Raising a lower bound a few operators at a time: 8 electrons in 7 orbitals of cyanic acid with its C–N bond stretched to 2.30 Å

Cyanic acid (CHNO, SMILES OC#N), with its C–N bond stretched from 1.14 to 2.30 Å. It lies in the xy plane. Bond lengths in Å: O–C 1.28. We keep 8 electrons in 7 atom-centred combinations of RHF/def2-SVP orbitals, and freeze the other 14. They are 1 = pz(O), 2 = pz(C), 3 = s(C), 4 = pz(N), 5 = p(C), 6 = p(N), 7 = p′(N).

Let a_p and b_p remove an up and a down electron from orbital p, and E_pq = a_p†a_q + b_p†b_q. Then H = Σ h_pq E_pq + ½ Σ (pq|rs) (E_pq E_rs − δ_qr E_ps) is defined by these rounded integrals, with h_pq = h_qp and (pq|rs) = (qp|rs) = (rs|pq). Any others are set to zero. That can drop small repulsion integrals, apart from their mean field, which we add to h. With that and the rounding, this H is only a model of the active space. Energies are in millihartree.
h11 = −2690, h22 = −2824, h33 = −3108, h44 = −2733, h55 = −2751, h66 = −2728, h77 = −2845, h12 = −110, h14 = −2, h24 = 8, h35 = −14, h36 = −3, h37 = 50, h56 = 42, h57 = 4, h67 = 3
(11|11) = 810, (11|22) = 359, (11|33) = 304, (11|44) = 146, (11|55) = 359, (11|66) = 159, (11|77) = 151, (22|22) = 632, (22|33) = 578, (22|44) = 220, (22|55) = 539, (22|66) = 223, (22|77) = 232, (33|33) = 650, (33|44) = 256, (33|55) = 555, (33|66) = 259, (33|77) = 278, (44|44) = 675, (44|55) = 219, (44|66) = 593, (44|77) = 636, (55|55) = 572, (55|66) = 226, (55|77) = 233, (66|66) = 643, (66|77) = 621, (77|77) = 745
(12|12) = 5, (13|13) = 2, (15|15) = 3, (23|23) = 104, (25|25) = 30, (35|35) = 101, (37|37) = 3, (46|46) = 33, (47|47) = 36, (56|56) = 3, (67|67) = 35
(11|12) = −11, (11|14) = 2, (11|24) = −5, (11|35) = −3, (11|36) = 2, (11|56) = −20, (22|12) = −3, (22|24) = −10, (22|35) = 2, (22|37) = 2, (22|56) = −15, (33|12) = −12, (33|24) = −5, (33|56) = −12, (33|67) = −2, (44|12) = −4, (44|14) = 4, (44|24) = −4, (44|35) = 3, (44|36) = −2, (44|37) = 15, (44|56) = −8, (55|12) = −4, (55|24) = −7, (55|35) = 6, (55|56) = −16, (66|12) = −4, (66|14) = 3, (66|24) = −3, (66|35) = 4, (66|36) = −2, (66|37) = 15, (66|56) = −9, (66|67) = −2, (77|12) = −5, (77|14) = 3, (77|24) = −3, (77|35) = 3, (77|36) = −2, (77|37) = 19, (77|56) = −9, (77|67) = −2
(13|23) = −8, (23|25) = 2, (23|47) = −4, (35|67) = −5, (37|56) = −2

E₀ is the lowest energy of this finite-basis H for 8 electrons with total spin 0. ⟨H⟩ is linear in the moments γ_pq = ⟨E_pq⟩ and Γ(pq|rs) = ⟨E_pq E_rs⟩ − δ_qr γ_ps, the spin-free one- and two-electron reduced density matrices (RDMs). As H is real, we can take the state to be real, with γ_pq = γ_qp and Γ(pq|rs) = Γ(rs|pq) = Γ(qp|sr). Minimizing ⟨H⟩ over all values of the moments that meet a chosen set of necessary conditions is a semidefinite program, and gives a lower bound (the variational 2-RDM method, or bootstrap).

Our operators are the excitations E_pq, the triplet excitations M_pq = √6 b_p†a_q, the singlet pairs S_pq = b_q a_p + b_p a_q, the triplet pairs T_pq = √6 a_q a_p, the hole pairs S† and T†, and c_p = √2 a_p and c†. The square roots only clear fractions. Averaging a state over all directions of its spin leaves γ and Γ unchanged, so we always do so, for trial states too. Then γ and Γ determine the averages of our operators' products. Normal ordering gives
⟨S_pq†S_rs⟩ = Γ(pr|qs) + Γ(ps|qr)
⟨T_pq†T_rs⟩ = Γ(pr|qs) − Γ(ps|qr)
For holes, add 2δ_pq w_rs + 2δ_rs w_pq − δ_ps w_rq − δ_rq w_ps to each Γ(pq|rs), where w = δ − γ.

The N-representability conditions that we impose are:
- Sum rules, two for the number of electrons and one for the total spin: Σ γ_pp = 8, Σ_r Γ(pq|rr) = 7γ_pq and Σ_r Γ(pr|rq) = −2γ_pq.
- Box bounds: 0 ≤ γ_pp ≤ 2, 0 ≤ Γ(pp|qq) ≤ 4, and any other γ is within ±1 and Γ within ±2.
- ⟨A†A⟩ ≥ 0 for each single operator A above.
- The square O†O has ⟨O†O⟩ ≥ 0 for every real combination O of the operators in a chosen basis, so that their moment matrix ⟨A†B⟩ is positive semidefinite. It has a block for each type of operator, and the constant 1 counts as type E. Complete blocks give the P (S, T), Q (S†, T†) and G (E, M) conditions.

This H is small enough to diagonalize, so we do that first. To make a trial state, we take the main kets of the exact lowest state, and optimize and round their amplitudes. This trial state, which we don't normalize, gives an upper bound. In its kets, pq creates the singlet pair a_p†b_q† + a_q†b_p†, and pp creates a_p†b_p†.
ψ = 50|11 33 44 56⟩ + 22|12 33 44 56⟩ + 17|11 33 44 66⟩ + 16|11 24 33 66⟩ − 16|11 33 56 77⟩ − 14|11 37 44 56⟩ + 10|11 33 44 55⟩ + 8|12 33 44 66⟩ − 7|11 22 44 56⟩ + 7|11 24 33 56⟩ − 7|11 24 37 56⟩ − 7|12 37 44 56⟩ − 6|11 24 37 66⟩ − 6|11 37 44 55⟩ − 6|12 33 56 77⟩ − 6|14 22 33 66⟩ − 5|11 33 66 77⟩ − 4|11 26 34 57⟩ − 4|11 27 36 45⟩ + 4|12 33 44 55⟩ + 4|22 33 44 56⟩ + 3|11 22 56 77⟩ − 3|11 35 44 67⟩ − 3|12 37 44 55⟩ + 3|14 22 37 56⟩ − 2|11 23 47 66⟩ − 2|11 24 33 77⟩ − 2|11 24 55 66⟩ + 2|11 24 56 77⟩ − 2|11 37 44 66⟩ + 2|11 44 56 77⟩ − 2|12 33 66 77⟩ − 2|12 35 44 67⟩ − 2|14 22 33 56⟩ + 2|14 22 37 66⟩ − |11 24 37 55⟩ − |12 37 44 66⟩ + |16 22 34 57⟩ + |17 22 36 45⟩ − |22 37 44 56⟩
Its energy is U ≈ −13444.584, and its correlation energy, counted from the determinant of its most occupied natural orbitals, is 158. The orbitals hold 1.75, 0.45, 1.78, 1.70, 0.92, 1.08 and 0.33 electrons, each rounded separately. By the gap we mean U minus the lower bound, and by a gain or loss a rise or fall of the lower bound. We also solve with complete blocks beforehand, and use that bound and E₀ to judge our progress and decide when to stop.

We start with these operators in the basis:
Complete blocks: E, M
The bound is then −13546.4.

At each step we look for single operators or small groups that would rule out the current minimizer, and shortlist them, mainly by cheap estimates that use ψ. We try each candidate by solving again, and keep the one that raises the bound most per operator. Those that we show or work through are picked afterwards: the winner, and a sample that favours large gains and violations. Choices are made before rounding, and ties or very near ties are broken arbitrarily. Gains, losses and computed bounds follow from the rounded gaps, so a very small gain or loss shows as zero. Moments, matrix entries, weights and other diagnostics are each rounded from unrounded values, so they can disagree in the last digits, or show as zero when small. Numbers are computed in floating point unless they are called proved. Proved bounds are rounded outwards, and the windows between them come from the printed numbers, as do percentages. By the minimizer we mean the optimal moments, taken near their analytic centre if they aren't unique.

The dual solution is a certificate: it writes ⟨H⟩ as the bound plus nonnegative terms, such as weighted squares. A term's slack is its value in ψ, so the slacks add up to the gap and show where the bound, or ψ, falls short. In a tight certificate, an operator's square can therefore have a large weight only if the operator nearly annihilates ψ. A certificate's split into squares isn't unique, so squares that we quote in different places can come from different splits. If a square averages to −v at the minimizer, forcing it up to zero should raise the bound by about kv²/2, where k is its stiffness. A new operator often gains more than that, since it allows other squares too. One extra solve gives the stiffness of every square: 1/k = gᵀ(∇²Φ)⁻¹g, where g is the gradient of that average with respect to the independent moments, and Φ = −μ Σ log det is the interior-point solver's barrier, summed over the blocks and scalar inequalities, at the central path's point with μ = gap/200.

Step 1. The gap is 101.8. We try 12 candidates, and show 8.
Terms with most slack, taking at most one from each block: the square of E77 + 0.89 E44 + 0.85 E66 − 2.99 + … with weight 140 has 13; the square of M46 − 0.96 M64 − 0.35 M45 − 0.32 M54 + … with weight 5.0 has 10.
The off-diagonal moments that lower the minimizer's energy most, relative to ψ, are Γ(35|35) = −0.36 (−0.01 in ψ; coefficient 101 in ⟨H⟩, counting every term with this moment), Γ(23|32) = −0.63 (−0.40 in ψ; coefficient 104 in ⟨H⟩) and Γ(46|46) = −0.42 (0.00 in ψ; coefficient 33 in ⟨H⟩).
add | lowest eigenvector of the enlarged matrix | eigenvalue −v | eigenvector's square in ψ | k | kv²/2 | gain
S22, S44, S77 | 0.8 S77 + 0.5 S44 + 0.4 S22 | −0.66 | 0.29 | 27 | 5.9 | 7.5
S44, S66, S77 | 0.7 S77 + 0.5 S44 + 0.5 S66 | −1.2 | 0.44 | 78 | 56 | 21.8
S44, S77 | 0.8 S77 + 0.5 S44 | −0.55 | 0.34 | 82 | 12 | 7.4
S66, S77 | 0.9 S77 + 0.5 S66 | −0.42 | 0.28 | 72 | 6.4 | 4.5
S22†, S33† | 0.9 S33† + 0.4 S22† | −0.22 | 0.20 | 190 | 4.6 | 4.1
S44†, S55†, S66† | 0.7 S44† + 0.7 S66† + 0.2 S55† | −0.93 | 0.21 | 36 | 16 | 10.9
S44†, S66† | 0.7 S44† + 0.7 S66† | −0.83 | 0.17 | 84 | 29 | 10.8
S44†, S66†, S77† | 0.7 S44† + 0.6 S66† + 0.4 S77† | −1.4 | 0.22 | 84 | 82 | 24.5
We keep S44†, S66† and S77†. To see why S44† and S77† go together, note that S44†|11 33 56 77⟩ = S77†|11 33 44 56⟩. These kets have amplitudes −16 and 50 in ψ, so they cancel in S44† + 0.32 S77†. Its square averages to 0.037 in ψ, against 0.25 for S44† alone. The new certificate has S77† in the square of S44† + 0.77 S66† + 0.67 S77†, with weight 11, and its cross terms with S77† supply 29 of the coefficient 36 of Γ(47|47) in ⟨H⟩.

Step 2. The gap is 77.3. We try 18 candidates, and show 8.
Slack in each block or other part of the certificate, leaving out any that rounds to zero: box bounds 1, single operators 4, E 47, M 19, S† 6.
The minimizer has Γ(44|44) = 0.87 (1.52 in ψ) and γ77 = 0.59 (0.33 in ψ). For A = S44†, B = S66†, C = S77† and D = S22†,
⟨A†A⟩ = 4 − 4γ44 + 2Γ(44|44) = 0.382
⟨A†B⟩ = 2Γ(46|46) = 0.146, ⟨B†B⟩ = 4 − 4γ66 + 2Γ(66|66) = 0.234
⟨A†C⟩ = 2Γ(47|47) = −0.732, ⟨B†C⟩ = 2Γ(67|67) = −0.482, ⟨C†C⟩ = 4 − 4γ77 + 2Γ(77|77) = 1.632
⟨A†D⟩ = 2Γ(24|24) = −0.135, ⟨B†D⟩ = 2Γ(26|26) = −0.044, ⟨C†D⟩ = 2Γ(27|27) = −0.064, ⟨D†D⟩ = 4 − 4γ22 + 2Γ(22|22) = 1.27
So O = A + 0.7B + 0.7C + 0.2D has ⟨O†O⟩ = −0.030, against 0.68 in ψ.
Adding S22† would give the enlarged matrix the lowest eigenvalue −0.017, whose eigenvector's square has stiffness 250, which suggests a gain of less than 0.1. It gains 0.1.
Other candidates:
add | eigenvector | −v | in ψ | k | kv²/2 | gain
S12, S22 | 0.9 S22 − 0.4 S12 | −0.18 | 0.090 | 170 | 2.8 | 1.8
S12, S22, S33 | 0.9 S22 − 0.4 S12 + 0.2 S33 | −0.28 | 0.082 | 190 | 7.4 | 4.4
S11† | 0.7 S11† + 0.5 S66† + 0.4 S44† + 0.3 S77† | −0.071 | 0.15 | 23 | 0.1 | 0.0
S12† | 0.7 S44† + 0.5 S66† + 0.5 S77† − 0.2 S12† | −0.011 | 0.26 | 270 | <0.1 | 0.1
S22†, S33†, S55† | 0.8 S33† + 0.3 S55† + 0.3 S22† + 0.3 S77† + … | −0.55 | 0.28 | 25 | 3.8 | 10.9
S33† | 0.7 S33† + 0.5 S44† + 0.4 S77† + 0.3 S66† | −0.26 | 0.29 | 20 | 0.7 | 1.4
S33†, S55† | 0.8 S33† + 0.3 S55† + 0.3 S77† + 0.3 S66† + … | −0.40 | 0.28 | 23 | 1.8 | 5.4
We keep S22†, S33† and S55†. Note that S33†|11 22 44 56⟩ = S22†|11 33 44 56⟩. These kets have amplitudes −7 and 50 in ψ, so they cancel in S33† + 0.14 S22†. Its square averages to 0.020 in ψ, against 0.052 for S33† alone. The new certificate has S22† in the square of S33† + 0.32 S55† + 0.28 S22† + …, with weight 42, and its cross terms with S22† supply 47 of the coefficient 104 of Γ(23|23) in ⟨H⟩.

Step 3. The gap is 66.4. We try 34 candidates, and show 4.
Terms with most slack: the square of E77 + 0.88 E44 + 0.84 E66 − 3.04 + … with weight 360 has 10; the square of S33† + 0.44 S44† + 0.32 S55† + 0.28 S66† + … with weight 26 has 6.
Off the diagonal, the energy is lowered most by Γ(23|32) = −0.65 (−0.40 in ψ; coefficient 104 in ⟨H⟩), Γ(35|35) = −0.18 (−0.01 in ψ; coefficient 101 in ⟨H⟩), Γ(25|52) = −0.49 (−0.22 in ψ; coefficient 30 in ⟨H⟩) and Γ(47|74) = −0.41 (−0.20 in ψ; coefficient 36 in ⟨H⟩).
Gains from some candidates: S12 and S22 → 1.1; S37, S44 and S77 → 1.7; S44, S66 and S77 → 2.0; S37† → 1.4.
A larger group can help where its members can't. So when progress is slow, we may also add many of a block's operators at once, and repeatedly drop those that the certificate needs least. Of the groups along the way that are small enough for one step (never over 14) and keep over 15% of the gain that the pruning starts with, we take the one that gains most per operator. Blocks that are hardly violated or lack fewer than four operators are left out. A dash means that the operators added gain too little to be worth pruning, or that pruning left no such group.
block | lowest eigenvalue if complete | missing operators | gain from all | group left by pruning | its gain | per operator
S | −0.46 | 28 | 12.6 | S11, S12, S15, S22, S25, S33, S37, S44, S55, S56, S66, S77 | 11.6 | 1.0
S† | −0.17 | 22 | 7.3 | S11†, S35†, S37†, S57† | 4.5 | 1.1
T† | −0.10 | 21 | 0.7 | – | – | –
We keep S37†, which puts a singlet pair into s(C) and p′(N).

Step 4. The gap is 65.0. We try 33 candidates, and show 9.
(a) The minimizer has Γ(35|35) = −0.18 (−0.01 in ψ; coefficient 101 in ⟨H⟩) and Γ(15|15) = −0.08 (0.00 in ψ; coefficient 3 in ⟨H⟩). For A = S11†, B = S33† and C = S55†,
⟨A†A⟩ = 4 − 4γ11 + 2Γ(11|11) = 0
⟨A†B⟩ = 2Γ(13|13) = −0.07, ⟨B†B⟩ = 4 − 4γ33 + 2Γ(33|33) = 0.21
⟨A†C⟩ = 2Γ(15|15) = −0.17, ⟨B†C⟩ = 2Γ(35|35) = −0.35, ⟨C†C⟩ = 4 − 4γ55 + 2Γ(55|55) = 1.17
So O = A + 0.6B + 0.3C has ⟨O†O⟩ = −0.13, against 0.037 in ψ.
Adding S11† would give eigenvalue −0.10 and stiffness 93, so we expect 0.5. It gains 1.5.
(b) The minimizer has Γ(77|77) = 0 (0.13 in ψ), Γ(67|67) = −0.19 (−0.01 in ψ; coefficient 35 in ⟨H⟩), Γ(44|44) = 0.86 (1.52 in ψ), Γ(46|46) = 0.02, Γ(47|47) = −0.33 and Γ(66|66) = 0.58. For O = S77 + 0.3 S44 + 0.3 S66,
⟨O†O⟩ = 2Γ(77|77) + 0.18Γ(44|44) + 0.18Γ(66|66) + 1.2Γ(47|47) + 1.2Γ(67|67) + 0.36Γ(46|46) = 0.00 + 0.15 + 0.10 − 0.40 − 0.23 + 0.01 = −0.37, against 0.077 in ψ.
Adding S44, S66 and S77 would give eigenvalue −0.30 and stiffness 59, so we expect 2.7. They gain 2.6.
Gains from other candidates: S11 and S55 → 0.1; S37, S44 and S77 → 2.1; S37 and S77 → 0.3; S44, S55 and S77 → 1.4; S44 and S77 → 1.2; S13†, S23† and S34† → 0.7; T24†, T37† and T56† → 0.2.
We keep S11†, which puts a singlet pair into pz(O).

Step 5. The gap is 63.5. We try 32 candidates, and show 9.
The minimizer has Γ(12|22) = 0.24 (0.09 in ψ; coefficient −6 in ⟨H⟩), Γ(27|27) = 0.06 (0.00 in ψ; coefficient 0 in ⟨H⟩), Γ(77|77) = 0 (0.13 in ψ), Γ(11|22) = 1.10, Γ(12|21) = −0.34, Γ(17|27) = −0.01 and Γ(22|22) = 0.05. For O = S22 − 0.6 S77 − 0.5 S12,
⟨O†O⟩ = 2Γ(22|22) + 0.72Γ(77|77) + 0.25[Γ(11|22) + Γ(12|21)] − 2.4Γ(27|27) − 2Γ(12|22) + 1.2Γ(17|27) = 0.10 + 0.00 + 0.19 − 0.14 − 0.48 − 0.01 = −0.34, against 0.22 in ψ.
Adding S12, S22 and S77 would give eigenvalue −0.22 and stiffness 40, so we expect 1.0. They gain 1.9.
Other candidates:
add | eigenvector | −v | in ψ | k | kv²/2 | gain
S11, S12, S22 | 0.8 S22 − 0.6 S12 + 0.2 S11 | −0.23 | 0.043 | 170 | 4.5 | 3.5
S37, S44, S77 | 0.9 S77 + 0.3 S44 + 0.3 S37 | −0.36 | 0.057 | 35 | 2.3 | 2.2
S44, S77 | 0.9 S77 + 0.3 S44 | −0.22 | 0.063 | 40 | 1.0 | 1.2
S55, S56 | S55 − 0.2 S56 | −0.054 | 0.025 | 160 | 0.2 | 0.6
S66, S77 | S77 + 0.3 S66 | −0.11 | 0.26 | 39 | 0.2 | 0.4
S13†, S23†, S34† | 0.8 S23† + 0.5 S13† + 0.2 S34† | −0.039 | 0.018 | 770 | 0.6 | 0.8
S56† | 0.6 S66† + 0.5 S44† + 0.4 S33† + 0.3 S56† + … | −0.055 | 0.16 | 52 | 0.1 | 0.4
T14†, T37†, T56† | 0.9 T37† + 0.4 T14† − 0.3 T56† | −0.055 | 0.056 | 83 | 0.1 | 0.2
We keep S11, S12 and S22. Note that S12|12 33 44 56⟩ = S11|11 33 44 56⟩. These kets have amplitudes 22 and 50 in ψ, so they cancel in S12 − 0.44 S11. Its square averages to 0.23 in ψ, against 0.65 for S12 alone. The new certificate has S11 in the square of S22 − 0.79 S12 + 0.25 S11, with weight 13, and its cross terms with S11 supply −11 of the coefficient −22 of Γ(11|12) in ⟨H⟩.

Step 6. The gap is 60.0. We try 45 candidates, and show 8.
(a) The minimizer has Γ(12|22) = 0.18 (0.09 in ψ; coefficient −6 in ⟨H⟩) and Γ(12|21) = −0.26 (0.03 in ψ; coefficient 5 in ⟨H⟩). For A = S22, B = S12, C = S11 and D = S33,
⟨A†A⟩ = 2Γ(22|22) = 0.263
⟨A†B⟩ = 2Γ(12|22) = 0.356, ⟨B†B⟩ = Γ(11|22) + Γ(12|21) = 0.78
⟨A†C⟩ = 2Γ(12|12) = 0.08, ⟨B†C⟩ = 2Γ(11|12) = 1.04, ⟨C†C⟩ = 2Γ(11|11) = 2.99
⟨A†D⟩ = 2Γ(23|23) = −0.38, ⟨B†D⟩ = 2Γ(13|23) = 0.19, ⟨C†D⟩ = 2Γ(13|13) = −0.03, ⟨D†D⟩ = 2Γ(33|33) = 2.86
So O = A − 0.8B + 0.2C + 0.2D has ⟨O†O⟩ = −0.089, against 0.058 in ψ.
Adding S33 would give eigenvalue −0.058 and stiffness 930, so we expect 1.6. It gains 1.3.
(b) The minimizer has γ66 = 1.19 (1.08 in ψ) and γ22 = 0.68 (0.45 in ψ). For A = T16† and B = T26†,
⟨A†A⟩ = 6 − 3γ11 − 3γ66 + Γ(11|66) − Γ(16|61) = 0.305
⟨A†B⟩ = −3γ12 + Γ(12|66) − Γ(16|62) = −0.710, ⟨B†B⟩ = 6 − 3γ22 − 3γ66 + Γ(22|66) − Γ(26|62) = 1.50
So O = A + 0.5B has ⟨O†O⟩ = −0.030, against 0.052 in ψ.
Adding T16† and T26† would give eigenvalue −0.026 and stiffness 110, so we expect less than 0.1. They gain 0.0.
(c) The minimizer has Γ(77|77) = 0 (0.13 in ψ), Γ(27|27) = 0.061 (0.00 in ψ; coefficient 0 in ⟨H⟩) and Γ(22|22) = 0.13. For O = S77 − 0.4 S22,
⟨O†O⟩ = 2Γ(77|77) + 0.32Γ(22|22) − 1.6Γ(27|27) = 0.000 + 0.042 − 0.098 = −0.056, against 0.29 in ψ.
Adding S77 would give eigenvalue −0.11 and stiffness 27, so we expect 0.2. It gains 0.2.
Gains from other candidates: S37, S44 and S77 → 2.1; S44, S66 and S77 → 3.0; S66 and S77 → 0.8; T14†, T37† and T56† → 0.3; T24†, T37† and T56† → 0.3.
We keep S33, which takes a singlet pair from s(C).

Step 7. The gap is 58.7. We try 44 candidates, and show 10.
(a) The minimizer has Γ(77|77) = 0 (0.13 in ψ) and Γ(67|67) = −0.22 (−0.01 in ψ; coefficient 35 in ⟨H⟩). For A = S77, B = S37, C = S44 and D = S66,
⟨A†A⟩ = 2Γ(77|77) = 0
⟨A†B⟩ = 2Γ(37|77) = −0.28, ⟨B†B⟩ = Γ(33|77) + Γ(37|73) = 0.71
⟨A†C⟩ = 2Γ(47|47) = −0.58, ⟨B†C⟩ = 2Γ(34|74) = −0.24, ⟨C†C⟩ = 2Γ(44|44) = 1.89
⟨A†D⟩ = 2Γ(67|67) = −0.44, ⟨B†D⟩ = 2Γ(36|76) = −0.13, ⟨C†D⟩ = 2Γ(46|46) = −0.01, ⟨D†D⟩ = 2Γ(66|66) = 1.08
So O = A + 0.4B + 0.3C + 0.3D has ⟨O†O⟩ = −0.55, against 0.070 in ψ.
Adding S37, S44, S66 and S77 would give eigenvalue −0.46 and stiffness 56, so we expect 5.9. They gain 5.3.
(b) The minimizer has γ77 = 0.59 (0.33 in ψ). For A = T37†, B = T14† and C = T56†,
⟨A†A⟩ = 6 − 3γ33 − 3γ77 + Γ(33|77) − Γ(37|73) = 0.03
⟨A†B⟩ = Γ(13|47) − Γ(17|43) = −0.06, ⟨B†B⟩ = 6 − 3γ11 − 3γ44 + Γ(11|44) − Γ(14|41) = 0.09
⟨A†C⟩ = Γ(35|76) − Γ(36|75) = 0.19, ⟨B†C⟩ = Γ(15|46) − Γ(16|45) = 0.06, ⟨C†C⟩ = 6 − 3γ55 − 3γ66 + Γ(55|66) − Γ(56|65) = 0.41
So O = A + 0.5B − 0.4C has ⟨O†O⟩ = −0.12, against 0.073 in ψ.
Adding T14†, T37† and T56† would give eigenvalue −0.088 and stiffness 74, so we expect 0.3. They gain 0.4.
Gains from other candidates: S15 and S25 → 1.3; S37, S44 and S77 → 2.4; S55 → 1.0; S55 and S77 → 1.4; S12† → 0.4; S23† and S27† → 2.3; S56† → 0.4; T35, T56, T57 and T67 → 0.0.
We keep S37, S44, S66 and S77. Note that S77|11 33 56 77⟩ = S44|11 33 44 56⟩. These kets have amplitudes −16 and 50 in ψ, so they cancel in S77 + 0.32 S44. Its square averages to 0.059 in ψ, against 0.26 for S77 alone. The new certificate has S44 in the square of S77 + 0.44 S37 + 0.38 S66 + 0.33 S44 + …, with weight 11, and its cross terms with S44 supply 14 of the coefficient 36 of Γ(47|47) in ⟨H⟩.

Step 8. The gap is 53.4. We try 40 candidates, and show 11.
(a) The minimizer has γ22 = 0.68 (0.45 in ψ) and Γ(23|32) = −0.61 (−0.40 in ψ; coefficient 104 in ⟨H⟩). For A = S23† and B = S27†,
⟨A†A⟩ = 2 − γ22 − γ33 + Γ(22|33) + Γ(23|32) = 0
⟨A†B⟩ = −γ37 + Γ(22|37) + Γ(23|72) = 0.28, ⟨B†B⟩ = 2 − γ22 − γ77 + Γ(22|77) + Γ(27|72) = 1.26
So O = A − 0.2B has ⟨O†O⟩ = −0.062, against 0.015 in ψ.
Adding S23† and S27† would give eigenvalue −0.059 and stiffness 1200, so we expect 2.1. They gain 2.0, though neither helps alone.
(b) The minimizer has Γ(57|57) = 0.079 (0.00 in ψ; coefficient 0 in ⟨H⟩), Γ(55|55) = 0 (0.04 in ψ) and Γ(77|77) = 0.15. For O = S55 − 0.4 S77,
⟨O†O⟩ = 2Γ(55|55) + 0.32Γ(77|77) − 1.6Γ(57|57) = 0.000 + 0.048 − 0.126 = −0.078, against 0.13 in ψ.
Adding S55 would give eigenvalue −0.16 and stiffness 40, so we expect 0.5. It gains 1.1.
Gains from other candidates: S24 → 0.5; S25 and S26 → 0.0; S56 → 0.1; S12† → 0.5; S36† → 0.1; S56† → 0.6; T12† and T37† → 0.1; T16† and T26† → 0.1; T37† and T56† → 0.6.
We keep S55, which takes a singlet pair from p(C).

Step 9. The gap is 52.3. We try 39 candidates, and show 7.
Slack by part: single operators 2, E 31, M 13, S 2, S† 4.
Gains from some candidates: S56 → 0.9; S23† and S27† → 1.6; S56† → 0.8; T14 and T24 → 0.0; T14†, T37† and T56† → 0.5; T16†, T26† and T46† → 0.1; T37† and T56† → 0.4.
We again try pruning whole blocks.
block | lowest eigenvalue if complete | missing operators | gain from all | group left by pruning | its gain | per operator
S | −0.13 | 19 | 3.3 | S15, S25, S56 | 2.1 | 0.70
S† | −0.20 | 20 | 4.5 | S23†, S27† | 1.6 | 0.80
T | −0.027 | 21 | 0.0 | – | – | –
T† | −0.10 | 21 | 0.9 | – | – | –
We keep S56, which takes a singlet pair from p(C) and p(N).

Step 10. The gap is 51.4. We try 38 candidates, and show 9.
(a) The minimizer has Γ(24|42) = 0.082 (−0.14 in ψ; coefficient 0 in ⟨H⟩), Γ(11|44) = 2.37 (2.94 in ψ), Γ(12|44) = 0.908, Γ(14|41) = −1.09, Γ(14|42) = −0.646 and Γ(22|44) = 0.734. For O = T24 − 0.4 T14,
⟨O†O⟩ = [Γ(22|44) − Γ(24|42)] + 0.16[Γ(11|44) − Γ(14|41)] − 0.8[Γ(12|44) − Γ(14|42)] = 0.652 + 0.554 − 1.243 = −0.037, against 0.15 in ψ.
Adding T14 and T24 would give eigenvalue −0.040 and stiffness 17, so we expect less than 0.1. They gain 0.0.
(b) The minimizer has Γ(44|44) = 0.98 (1.52 in ψ) and γ66 = 1.17 (1.08 in ψ). For A = S66†, B = S44†, C = S56† and D = S77†,
⟨A†A⟩ = 4 − 4γ66 + 2Γ(66|66) = 0.31
⟨A†B⟩ = 2Γ(46|46) = −0.180, ⟨B†B⟩ = 4 − 4γ44 + 2Γ(44|44) = 0.38
⟨A†C⟩ = −2γ56 + 2Γ(56|66) = −0.36, ⟨B†C⟩ = 2Γ(45|46) = −0.11, ⟨C†C⟩ = 2 − γ55 − γ66 + Γ(55|66) + Γ(56|65) = 1.28
⟨A†D⟩ = 2Γ(67|67) = −0.26, ⟨B†D⟩ = 2Γ(47|47) = −0.52, ⟨C†D⟩ = 2Γ(57|67) = −0.11, ⟨D†D⟩ = 4 − 4γ77 + 2Γ(77|77) = 1.93
So O = A + 0.9B + 0.4C + 0.4D has ⟨O†O⟩ = −0.18, against 0.18 in ψ.
Adding S56† would give eigenvalue −0.18 and stiffness 34, so we expect 0.6. It gains 0.9.
(c) The minimizer has Γ(25|52) = −0.48 (−0.22 in ψ; coefficient 30 in ⟨H⟩), Γ(15|52) = −0.15 (−0.27 in ψ; coefficient 0 in ⟨H⟩), Γ(11|55) = 1.28, Γ(12|55) = 0.46, Γ(15|51) = −0.68 and Γ(22|55) = 0.51. For O = S25 − 0.4 S15,
⟨O†O⟩ = [Γ(22|55) + Γ(25|52)] + 0.16[Γ(11|55) + Γ(15|51)] − 0.8[Γ(12|55) + Γ(15|52)] = 0.030 + 0.096 − 0.248 = −0.122, against 0.039 in ψ.
Adding S15 and S25 would give eigenvalue −0.12 and stiffness 260, so we expect 1.9. They gain 1.2, though neither helps alone.
Gains from other candidates: S23† and S27† → 1.1; S36† → 0.0; S67† → 0.0; T14, T24 and T37 → 0.0; T14†, T37† and T56† → 0.5; T37† and T56† → 0.4.
We keep S56†, which puts a singlet pair into p(C) and p(N). Note that S66†|11 33 44 55⟩ = −S56†|11 33 44 56⟩. These kets have amplitudes 10 and 50 in ψ, so they cancel in S66† + 0.2 S56†. Its square averages to 0.026 in ψ, against 0.088 for S66† alone. The new certificate has S56† in the square of S66† + 0.98 S44† + 0.77 S33† − 0.58 S37† + 0.32 S56† + …, with weight 5.4, and its cross terms with S56† supply −2.0 of the coefficient −10 of Γ(35|76) in ⟨H⟩.

Step 11. The gap is 50.5. We try 37 candidates, and show 4.
Gains from some candidates: S15 and S25 → 1.3; S12† → 0.5; S17† and S23† → 0.9; S23† and S27† → 1.2.
We again try pruning whole blocks.
block | lowest eigenvalue if complete | missing operators | gain from all | group left by pruning | its gain | per operator
S | −0.14 | 18 | 2.3 | S15, S25 | 1.3 | 0.65
S† | −0.075 | 19 | 3.8 | S23†, S27† | 1.2 | 0.60
T | −0.13 | 21 | 0.2 | – | – | –
T† | −0.12 | 21 | 1.5 | – | – | –
We keep S15 and S25.

Step 12. The gap is 49.2. We try 47 candidates, and show 11.
Terms with most slack: the square of E77 + 0.96 E44 + 0.93 E66 − 3.19 + … with weight 351 has 9; the square of M36 + 0.54 M75 − 0.45 M35 + 0.35 M42 + … with weight 5.8 has 3.7.
(a) The minimizer has γ22 = 0.65 (0.45 in ψ) and Γ(12|21) = −0.16 (0.03 in ψ; coefficient 5 in ⟨H⟩). For A = S12†, B = S11† and C = S22†,
⟨A†A⟩ = 2 − γ11 − γ22 + Γ(11|22) + Γ(12|21) = 0.416
⟨A†B⟩ = −2γ12 + 2Γ(11|12) = −0.066, ⟨B†B⟩ = 4 − 4γ11 + 2Γ(11|11) = 0.00
⟨A†C⟩ = −2γ12 + 2Γ(12|22) = −0.846, ⟨B†C⟩ = 2Γ(12|12) = 0.072, ⟨C†C⟩ = 4 − 4γ22 + 2Γ(22|22) = 1.66
So O = A + 0.9B + 0.5C has ⟨O†O⟩ = −0.069, against 0.037 in ψ.
Adding S12† would give eigenvalue −0.043 and stiffness 200, so we expect 0.2. It gains 0.4.
(b) The minimizer has γ22 = 0.65 (0.45 in ψ) and Γ(23|32) = −0.59 (−0.40 in ψ; coefficient 104 in ⟨H⟩). For A = S23†, B = S13† and C = S34†,
⟨A†A⟩ = 2 − γ22 − γ33 + Γ(22|33) + Γ(23|32) = 0
⟨A†B⟩ = −γ12 + Γ(12|33) + Γ(13|32) = −0.08, ⟨B†B⟩ = 2 − γ11 − γ33 + Γ(11|33) + Γ(13|31) = 0.10
⟨A†C⟩ = −γ24 + Γ(23|34) + Γ(24|33) = −0.13, ⟨B†C⟩ = −γ14 + Γ(13|34) + Γ(14|33) = 0.09, ⟨C†C⟩ = 2 − γ33 − γ44 + Γ(33|44) + Γ(34|43) = 0.29
So O = A + 0.3B + 0.3C has ⟨O†O⟩ = −0.075, against 0.030 in ψ.
Adding S13†, S23† and S34† would give eigenvalue −0.065 and stiffness 520, so we expect 1.1. They gain 1.0, though none of them helps alone.
(c) The minimizer has γ22 = 0.65 (0.45 in ψ) and Γ(23|32) = −0.59 (−0.40 in ψ; coefficient 104 in ⟨H⟩). For A = S23† and B = S27†,
⟨A†A⟩ = 2 − γ22 − γ33 + Γ(22|33) + Γ(23|32) = 0
⟨A†B⟩ = −γ37 + Γ(22|37) + Γ(23|72) = 0.29, ⟨B†B⟩ = 2 − γ22 − γ77 + Γ(22|77) + Γ(27|72) = 1.23
So O = A − 0.2B has ⟨O†O⟩ = −0.067, against 0.015 in ψ.
Adding S23† and S27† would give eigenvalue −0.066 and stiffness 1100, so we expect 2.4. They gain 1.6, though neither helps alone.
Gains from other candidates: S14 → 0.0; S24 → 0.3; S46 → 0.0; S14† → 0.0; S17† and S23† → 1.0; S17†, S23† and S34† → 1.1; T14 and T24 → 0.1; T37† and T56† → 0.7.
We keep S23† and S27†. The new certificate has S27† in the square of S23† − 0.2 S27†, with weight 42, and its cross terms with S27† supply 17 of the coefficient 100 of γ37 in ⟨H⟩.

With 23 operators added, the bound is −13492.2 and the gap is 47.6. We stop here, because little is left to gain in this way.

To judge what completing one block would gain, we can add up kv²/2 over the negative eigenvectors that it would have at the last minimizer:
block | lowest eigenvalue | Σ kv²/2 | gain
S | −0.089 | 0.3 | 1.2
S† | −0.073 | 0.8 | 2.6
T | −0.049 | <0.1 | 0.0
T† | −0.11 | 0.7 | 1.4
Completing every block, which gives all of P, Q and G, would leave a gap of 41.6. Adding the T1 and T2 conditions as well, ⟨O†O + OO†⟩ ≥ 0 for every cubic O, would leave 17.52.

To see which of the first 11 choices still matter, we take each out of the final basis in turn:
operators | gain when added | loss if removed now
S44†, S66†, S77† | 24.5 | 7.9
S22†, S33†, S55† | 10.9 | 9.7
S37† | 1.4 | 2.5
S11† | 1.5 | 2.6
S11, S12, S22 | 3.5 | 7.0
S33 | 1.3 | 3.3
S37, S44, S66, S77 | 5.3 | 5.4
S55 | 1.1 | 1.9
S56 | 0.9 | 0.8
S56† | 0.9 | 1.0
S15, S25 | 1.3 | 1.7

A cheaper search takes the candidate with the highest score per operator at each step, without trying the others. Let −v be the lowest eigenvalue that the candidate's block would have at the minimizer, and s the average in ψ of that eigenvector's square. To offset the factors √6, we divide the violations in blocks M, T and T† by 3 before comparing them. From the same start, each score picks up to 16 operators, and stops sooner if it finds no candidate that fits. These are its picks, and the gap after each:
By the violation v: S44†, S66† and S77† → 77.3; S33† → 75.9; S55† → 71.9; S22† → 66.4; S11† → 65.1; S37† → 63.5; S37, S44 and S77 → 61.3; S66 → 59.4; S55 → 59.0; S12 and S22 → 56.7; S33 → 54.4.
By the relative violation v/(v + s): S11† and S33† → 100.4; S55† → 93.6; S12† → 87.7; S44† → 87.2; S66† → 76.9; S37† → 74.1; S77† → 63.7; T12† and T56† → 63.7; T14† → 63.7; T24† → 63.6; T37† → 63.3; S44 and S77 → 61.9; S37 → 60.8.
By their product v²/(v + s): S44†, S66† and S77† → 77.3; S33† → 75.9; S55† → 71.9; S11† → 70.1; S37, S44 and S77 → 68.0; S66 → 66.1; S55 → 65.6; S56 → 64.5; S12, S22 and S33 → 58.2; S56† → 56.7.
The search above left 53.4 after 16 operators.

The sum-of-squares certificate for the conditions that we chose, rounded to rational numbers and verified in exact arithmetic, proves E₀ ≥ −13492.3. These are some of its main squares:
weight | operator | slack
371 | E77 + 0.97 E44 + 0.94 E66 − 3.4 + … | 9.7
78 | E32 + 0.5 E13 + 0.46 E23 − 0.39 E31 + … | 2.9
34 | E13 + 0.5 E23 − 0.18 E31 − 0.13 E17 + … | 0.9
31 | M13 + 0.37 M23 + 0.19 M32 + 0.1 M17 + … | 1.3
23 | S22 − 0.72 S12 + 0.24 S11 + 0.23 S55 + … | 1.2
5.0 | M65 + 0.73 M42 − 0.66 M77 − 0.64 M66 + … | 2.0
The operator E13 + 0.4 E23 puts an electron into the bonding combination of pz(O) and pz(C), φ1 + 0.4φ2 (where φ_p is orbital p), which already holds 1.98 electrons. So its square averages to only 0.017 in ψ, against 0.23 for E13 alone.

With the trial state, we have proved −13492.3 ≤ E₀ ≤ −13444.5, a window of 47.8, or 30% of ψ's correlation energy. Our earlier diagonalization gave E₀ ≈ −13454.6, so the lower bound is off by 37.7 and the upper by 10.1.